Lehmann's bounds on four ¹A′ levels of He₂H³⁺ (isosceles triangle with apex angle 120°, R = 0.8 bohr)

Two electrons move in the continuum around fixed nuclei: He(1) and H are each a distance R from He(2), at an angle of 120°, where R = 0.8. In atomic units Ĥ = h₁ + h₂ + 1/r₁₂, with h = −∇²/2 − 2/r_He(1) − 2/r_He(2) − 1/r_H. Energies omit the nuclear repulsion, 2/0.8 + 4/0.8 + 2/1.386 ≈ 8.943. The point group is Cs, with He(1) at (0.58, 0, 0), He(2) at (−0.20, −0.19, 0) and H at (−0.75, 0.38, 0). In the sector ¹A′ (totally symmetric), the levels are E₀ ≤ E₁ ≤ …, with each multiplet counted once. Enclose the lowest few together.

Energy bounds are rounded outwards (lower ones and ρ down, upper ones up), and certified gaps are rounded up. Heights above E₀ and their percentages come from the printed bounds.

The states of h below −0.99 are counted by the eigenvalues above 1 of its Birman–Schwinger kernel. Expanding that in 1518 Sturmians, with a bound on the rest, shows that eigenvalue number 15 is at most 0.931, so there are only 14: 10×a′ + 4×a″. Gaussian orbitals |i⟩ approximate those, and 5×a′ + 2×a″ more allow for correlation. Bounds on their residuals prove h ≥ Σ eᵢ|i⟩⟨i| − 0.99(1 − P), where P projects on all 21. These are the main ones used below, with their radius about the centre of charge, their mean inverse distance from each kind of centre (which shows where they sit) and their e:

orbital | √⟨r²⟩ | ⟨1/r_He(1)⟩ | ⟨1/r_He(2)⟩ | ⟨1/r_H⟩ | e
1a′ | 0.698 | 1.74 | 2.08 | 1.09 | −5.876
2a′ | 1.05 | 1.59 | 1.30 | 1.18 | −3.572
3a′ | 1.31 | 0.87 | 1.06 | 1.00 | −2.677
4a′ | 1.9 | 0.70 | 0.83 | 0.62 | −2.114
5a′ | 2.1 | 0.70 | 0.63 | 0.69 | −1.556
6a′ | 2.4 | 0.57 | 0.56 | 0.58 | −1.444
7a′ | 2.4 | 0.58 | 0.55 | 0.52 | −1.418

Without repulsion a configuration has its bare energy, the sum of its e. A state with an electron outside P is only known to lie above −5.876 − 0.99 = −6.866, a ceiling on every bound from these orbitals. Bazley's projection restores part of the repulsion: by Cauchy–Schwarz, 1/r₁₂ is at least the operator that is (Q r₁₂ Q)⁻¹ on a set Q of configurations and 0 elsewhere, so that replacement lowers every level.

Alone in Q, a configuration is lifted by 1/⟨r₁₂⟩, which is less than its true ⟨1/r₁₂⟩, while the others stay at their bare energies. The lowest few are:

sector | configuration | bare | ⟨r₁₂⟩ | bare + 1/⟨r₁₂⟩ | ⟨1/r₁₂⟩
¹A′ | (1a′)² | −5.876 − 5.876 = −11.752 | 0.8886 | −10.63 | 1.48
¹A′ | 1a′ 2a′ | −5.876 − 3.572 = −9.448 | 0.9671 | −8.41 | 1.40
¹A′ | 1a′ 3a′ | −5.876 − 2.677 = −8.553 | 1.288 | −7.78 | 1.04
¹A′ | 1a′ 4a′ | −5.876 − 2.114 = −7.990 | 1.816 | −7.44 | 0.776
¹A′ | 1a′ 5a′ | −5.876 − 1.556 = −7.432 | 2.072 | −6.95 | 0.640
¹A′ | 1a′ 6a′ | −5.876 − 1.444 = −7.320 | 2.254 | −6.88 | 0.561
¹A′ | 1a′ 7a′ | −5.876 − 1.418 = −7.294 | 2.313 | −6.86 | 0.561

That projection supplies a ρ ≤ Eₙ. Take the lowest n Ritz functions ψ of K correlated Gaussians, with upper bounds λ and residuals r = (Ĥ − λ)ψ. If their matrix of (Ĥ − x)(Ĥ − ρ) has k negative eigenvalues, then at least k levels lie between x and ρ, so Eₙ₋ₖ > x. That is Lehmann's bound. Even with half its kinetic energy, h is certified to stay above −8.2. So with T the electrons' kinetic energy and any s > 0, Ĥ + c ≥ (T + s)/2 for c = 16.4 + s/2. Dividing the product by Ĥ + c gives a weighted bound, in which (ρ + c)μ takes the place of ‖r‖² when x is near λ, for a certified μ ≥ 2⟨r|(T + s)⁻¹|r⟩. For comparison, "one by one" estimates the gap from applying that to single functions from the top down, each taking as its ρ the better of the result for the level above and Bazley's bound on it.

¹A′ has 15·16/2 (a′⊗a′) + 6·7/2 (a″⊗a″) = 141 configurations. With Q made from the lowest orbitals:

orbitals | size of Q | E₀ ≥ | E₁ ≥ | E₂ ≥ | E₃ ≥ | E₄ ≥
1 | 1 | −10.627 | −9.448 | −8.553 | −7.990 | −7.432
2 | 3 | −10.601 | −8.553 | −8.414 | −7.990 | −7.432
3 | 6 | −10.590 | −8.414 | −7.990 | −7.764 | −7.432
4 | 7 | −10.585 | −8.414 | −7.990 | −7.764 | −7.432
6 | 16 | −10.554 | −8.395 | −7.760 | −7.403 | −7.320
9 | 31 | −10.551 | −8.372 | −7.755 | −7.399 | −7.182
14 | 65 | −10.540 | −8.371 | −7.729 | −7.380 | −6.935
17 | 93 | −10.534 | −8.334 | −7.720 | −7.378 | −6.914
21 | 141 | −10.450 | −8.268 | −7.674 | −7.324 | −6.894

Take n = 4, ρ = −6.894, s = 5 and c = 18.9. In brackets is each Ritz value's gap to its weighted lower bound, with both rounded outwards:

K | λ₀ | λ₁ | λ₂ | λ₃ | seconds
8 | −10.166 (5.690) | −7.771 (4.784) | −7.204 (5.102) | −7.086 (4.027) | 0.5
16 | −10.301 (1.235) | −8.064 (2.908) | −7.458 (3.219) | −7.187 (2.681) | 1.0
32 | −10.349 (0.157) | −8.151 (0.754) | −7.565 (1.260) | −7.261 (1.420) | 2.2
64 | −10.364 (0.039) | −8.180 (0.172) | −7.609 (0.311) | −7.285 (0.452) | 5.3
128 | −10.3687 (0.0077) | −8.187 (0.033) | −7.616 (0.077) | −7.292 (0.086) | 14
256 | −10.3694 (0.0012) | −8.1885 (0.0046) | −7.618 (0.012) | −7.293 (0.015) | 48

At K = 256, the certified gaps compare with the estimates from the matrix's diagonal alone:

level | ‖r‖²/(ρ − λ) | unweighted gap | μ(ρ + c)/(ρ − λ) | weighted gap | one by one
E₀ | 0.959/3.4754 ≈ 0.28 | 0.31 | 0.000311·12.006/3.4754 ≈ 0.0011 | 0.0012 | 0.0015
E₁ | 0.832/1.2945 ≈ 0.64 | 0.90 | 0.000495·12.006/1.2945 ≈ 0.0046 | 0.0046 | 0.010
E₂ | 0.758/0.724 ≈ 1.0 | 1.3 | 0.000664·12.006/0.724 ≈ 0.011 | 0.012 | 0.025
E₃ | 0.716/0.399 ≈ 1.8 | 1.4 | 0.000454·12.006/0.399 ≈ 0.014 | 0.015 | 0.014

level | leading configurations (uncertified) | best enclosure | height above E₀
E₀ | (1a′)² 98% | [−10.3706, −10.3694] | —
E₁ | 1a′ 2a′ 94% | [−8.1931, −8.1885] | [2.1763, 2.1821] (±0.13%)
E₂ | 1a′ 3a′ 92% | [−7.630, −7.618] | [2.7394, 2.7526] (±0.24%)
E₃ | 1a′ 4a′ 91%, 1a′ 10a′ 6% | [−7.308, −7.293] | [3.0614, 3.0776] (±0.26%)